Hydrogen in a spherical cavity with a Neumann wall: Temple and Lehmann bounds

In atomic units, H = −½∇² − 1/r acts in the 3D continuum region r < 0.5, with ∂ψ/∂r = 0 at r = 0.5. Enclose E, the lowest level with ℓ = 0. Levels are counted within that sector.

Bounds, including intermediate ones, are rounded outwards (lower ones down, upper ones up). Gaps and percentages come from the printed numbers.

If E < ρ ≤ E₂, the second level, then (H − E)(H − ρ) ≥ 0. That gives Temple's E ≥ ⟨H⟩ − variance/(ρ − ⟨H⟩) whenever ⟨H⟩ < ρ. A polynomial with one node whose local energy Hψ/ψ is proved to exceed 34.5 shows that E₂ does too. Rounding down, take ρ = 34.

Put r = ½x and write the radial function as f(x). On 0 < x < 1,
  Hf = [−2x f″ − 4f′ − 2f]/x.
The measure is x² dx, and f needs f′(1) = 0. The first three basis functions are
  f₁ = 1,  Hf₁ = −2/x
  f₂ = 2x − x²,  Hf₂ = −8/x + 8 + 2x
  f₃ = 3x² − 2x³,  Hf₃ = −36 + 42x + 4x²
i, j | ⟨fᵢ, fⱼ⟩ | ⟨fᵢ, Hfⱼ⟩ | ⟨Hfᵢ, Hfⱼ⟩
1, 1 | 1/3 | −1 | 4
1, 2 | 3/10 | −5/6 | 20/3
2, 2 | 29/105 | −7/15 | 292/15
1, 3 | 4/15 | −7/10 | 6
2, 3 | 1/4 | −5/21 | 278/15
3, 3 | 29/126 | 4/35 | 1032/35

Alone, f₁ has ⟨H⟩ = −3 ≈ −3.0000 and variance 3.000. Subtracting 3.000/37 ≈ 0.0811 gives E ≥ −3.0811.
The 2×2 secular equation 13ε² − 430ε − 1435 = 0 has roots −3.0550 and 36.132 (rounded up), so E ≤ −3.0550. Lehmann's vector, which maximizes the Temple bound, is near
  f = 4f₁ − f₂ = 4 − 2x + x²,
  Hf = −8 − 2x,
with ⟨H⟩ = −1029/337 ≈ −3.05341 and variance 0.06540. Subtracting 0.06540/37.05 ≈ 0.00177 gives E ≥ −3.05518.
The 3×3 secular equation 11ε³ − 1727ε² + 42568ε + 146484 = 0 has roots −3.0551, 34.800 and 125.26 (rounded up), so E ≤ −3.0551. Lehmann's vector is near
  f = 81f₁ − 20f₂ + f₃ = 81 − 40x + 23x² − 2x³,
  Hf = −2/x − 196 + 2x + 4x²,
with ⟨H⟩ ≈ −3.054978 and variance 0.006106. Subtracting 0.006106/37.05 ≈ 0.000165 gives E ≥ −3.055143.

More polynomials close the gap, which is given relative to Δ = E₂ − E ≈ 37.6:
functions | Ritz upper | Temple with Ritz's vector | Lehmann lower | gap/Δ | seconds
1 | −2.999 | −3.082 | −3.082 | 0.0022 | 0.001
2 | −3.05504 | −3.05565 | −3.05518 | 3.7e-6 | 0.002
3 | −3.055130 | −3.055168 | −3.055142 | 3.2e-7 | 0.003
4 | −3.055133856 | −3.055133950 | −3.055133906 | 1.3e-9 | 0.003

At ρ = 34, raising the lower bound from −3.055142 to −3.055133906 closes 67% of the 3-function gap.

The sector's lowest level of H + gr² is concave in g, with slope ⟨r²⟩. Local-energy bounds put it above −2.90961 at g = 1, above −3.20088 at g = −1 and below −3.05513 at g = 0. The two chords give 0.14552 ≤ ⟨r²⟩ ≤ 0.14575.